A particle in a polyomino of 20 squares

· · · · · A
B · · · C D
E F G H I J
K L M N O ·
P Q R S T ·

A to T are unit squares. Bound the lowest eigenvalue λ of the continuum −∇² in the lettered region, with ψ = 0 on its walls. Is the five-point finite-difference eigenvalue a bound here?

Bounds are rounded outwards (lower ones down, upper ones up). Gaps and percentages come from the printed bounds.

Enlarging the region lowers λ, so the enclosing 6×5 box gives λ ≥ π²(1/36 + 1/25) ≥ 0.6689. Rounding it into a disc of the same area 20 also lowers it (Faber–Krahn), so λ ≥ 2.4048²π/20 ≥ 0.9084. Along a wall-to-wall chord of length ℓ, the kinetic energy is at least π²/ℓ² per unit probability. Summed over the axis-parallel chords through a point, 1/ℓ² is 1/36 + 1/16 = 13/144 in E and I; 1/25 + 1/16 = 41/400 in K, O, P and T; 1/36 + 1/9 = 5/36 in F, G, H and J; 1/25 + 1/9 = 34/225 in L, M, N, Q, R and S; 1/16 + 1/4 = 5/16 in C; 1/9 + 1/4 = 13/36 in D; and no less in A and B. So λ ≥ 13π²/144 ≥ 0.8910.

The inscribed 5×3 rectangle EFGHIKLMNOPQRST gives λ ≤ 34π²/225 ≤ 1.492. A better trial state mixes the normalized ground states of two rectangles, each extended by zero: u₁ on EFGHIKLMNOPQRST (5×3, level 1.492) and u₂ on CDIJ (2×2, level 4.935). Where they overlap, (∫uᵢuⱼ, ∫∇uᵢ·∇uⱼ) is (0.0167, −0.126) for u₁u₂. These are rounded to the safe side, and ψ = 25u₁ + u₂ has ∫ψ² ≥ 626.835 and ∫|∇ψ|² ≤ 931.135, so λ ≤ 1.486.

Hersch's method gives each shared edge its own number p, and adds p∫ψ² over that edge to the energy on one side and −p∫ψ² on the other, which changes nothing in total. Each square then separates into intervals with these Robin coefficients at their ends (∞ at walls), and λ is at least the lowest square's level. The table gives each interval's two coefficients and its ground state, with rounded constants and coordinates measured within the square, and adds up the exact levels, each rounded down.

square | x ends: ground state | y ends: ground state | level ≥
A | (∞, ∞): sin(πx) | (−2.92, ∞): sinh(2.90(1−y)) | 9.869 − 8.425 = 1.444
B | (∞, ∞): sin(πx) | (−2.92, ∞): sinh(2.90(1−y)) | 9.869 − 8.425 = 1.444
C | (∞, 0.56): sin(1.86x) | (−1.59, ∞): sinh(1.41(1−y)) | 3.470 − 1.993 = 1.477
D | (−0.56, ∞): sin(1.10(1−x)) | (−0.64, 2.92): sin(0.482(1−y) + 0.16) | 1.209 + 0.232 = 1.441
E | (∞, −0.64): sin(1.00x) | (−0.54, 2.92): sin(0.665(1−y) + 0.22) | 1.005 + 0.441 = 1.446
F | (0.64, −0.21): cos(0.508x − 0.90) | (−0.57, ∞): sin(1.09(1−y)) | 0.257 + 1.184 = 1.441
G | (0.21, 0.14): cos(0.582x − 0.35) | (−0.6, ∞): sin(1.05(1−y)) | 0.338 + 1.108 = 1.446
H | (−0.14, 0.29): cos(0.323x + 0.41) | (−0.5, ∞): sin(1.17(1−y)) | 0.104 + 1.358 = 1.462
I | (−0.29, 1.63): sin(0.769(1−x) + 0.44) | (−0.11, 1.59): sin(0.925(1−y) + 0.53) | 0.591 + 0.856 = 1.447
J | (−1.63, ∞): sinh(1.46(1−x)) | (∞, 0.64): sin(1.90y) | −2.146 + 3.595 = 1.449
K | (∞, −0.86): sin(0.639x) | (0.61, 0.54): cos(1.02y − 0.54) | 0.408 + 1.046 = 1.454
L | (0.86, −0.22): cos(0.608x − 0.96) | (0.61, 0.57): cos(1.04y − 0.53) | 0.369 + 1.072 = 1.441
M | (0.22, 0.13): cos(0.582x − 0.36) | (0.62, 0.6): cos(1.05y − 0.53) | 0.338 + 1.105 = 1.443
N | (−0.13, 0.72): cos(0.643x + 0.20) | (0.63, 0.5): cos(1.01y − 0.56) | 0.412 + 1.028 = 1.440
O | (−0.72, ∞): sin(0.891(1−x)) | (0.65, 0.11): cos(0.811y − 0.68) | 0.794 + 0.657 = 1.451
P | (∞, −0.87): sin(0.616x) | (∞, −0.61): sin(1.04y) | 0.380 + 1.082 = 1.462
Q | (0.87, −0.23): cos(0.601x − 0.97) | (∞, −0.61): sin(1.04y) | 0.360 + 1.082 = 1.442
R | (0.23, 0.17): cos(0.621x − 0.35) | (∞, −0.62): sin(1.03y) | 0.386 + 1.057 = 1.443
S | (−0.17, 0.84): cos(0.655x + 0.25) | (∞, −0.63): sin(1.02y) | 0.428 + 1.031 = 1.459
T | (−0.84, ∞): sin(0.682(1−x)) | (∞, −0.65): sin(0.990y) | 0.464 + 0.979 = 1.443

Hence λ ≥ 1.440, set by N. Subdividing tightens this. Each row below uses the optimal p on its grid for the lower bound, and Rayleigh–Ritz with piecewise biquadratic functions for the upper one. Graded parts grow as 1:3:5:… from both ends.

parts per side | numbers p | functions | lower | upper | gap/upper | time
1 | 28 | 57 | 1.446 | 1.476 | 2.0% | 9 ms
2 equal | 136 | 273 | 1.459 | 1.472 | 0.88% | 20 ms
4 equal | 592 | 1185 | 1.4653 | 1.4705 | 0.35% | 60 ms
8 equal | 2464 | 4929 | 1.4679 | 1.4701 | 0.15% | 0.2 s
8 graded | 2464 | 4929 | 1.4687 | 1.4700 | 0.088% | 0.2 s
16 graded | 10048 | 20097 | 1.46956 | 1.46989 | 0.022% | 1.4 s

The certificate's 1.440 closes 95% of the gap between Faber–Krahn's 0.9084 and the upper bound 1.46989.

On a box, the five-point Laplacian always underestimates λ. On this region it gives, in floating point:

spacing | inner points | eigenvalue | verdict
1/2 | 57 | 1.45419 | too low
1/3 | 145 | 1.46519 | too low
1/4 | 273 | 1.46835 | too low
1/6 | 649 | 1.47005 | too high
1/8 | 1185 | 1.47040 | too high
1/12 | 2737 | 1.47044 | too high
1/16 | 4929 | 1.47036 | too high
1/24 | 11233 | 1.47022 | too high

It errs on both sides, so it is no bound of either kind.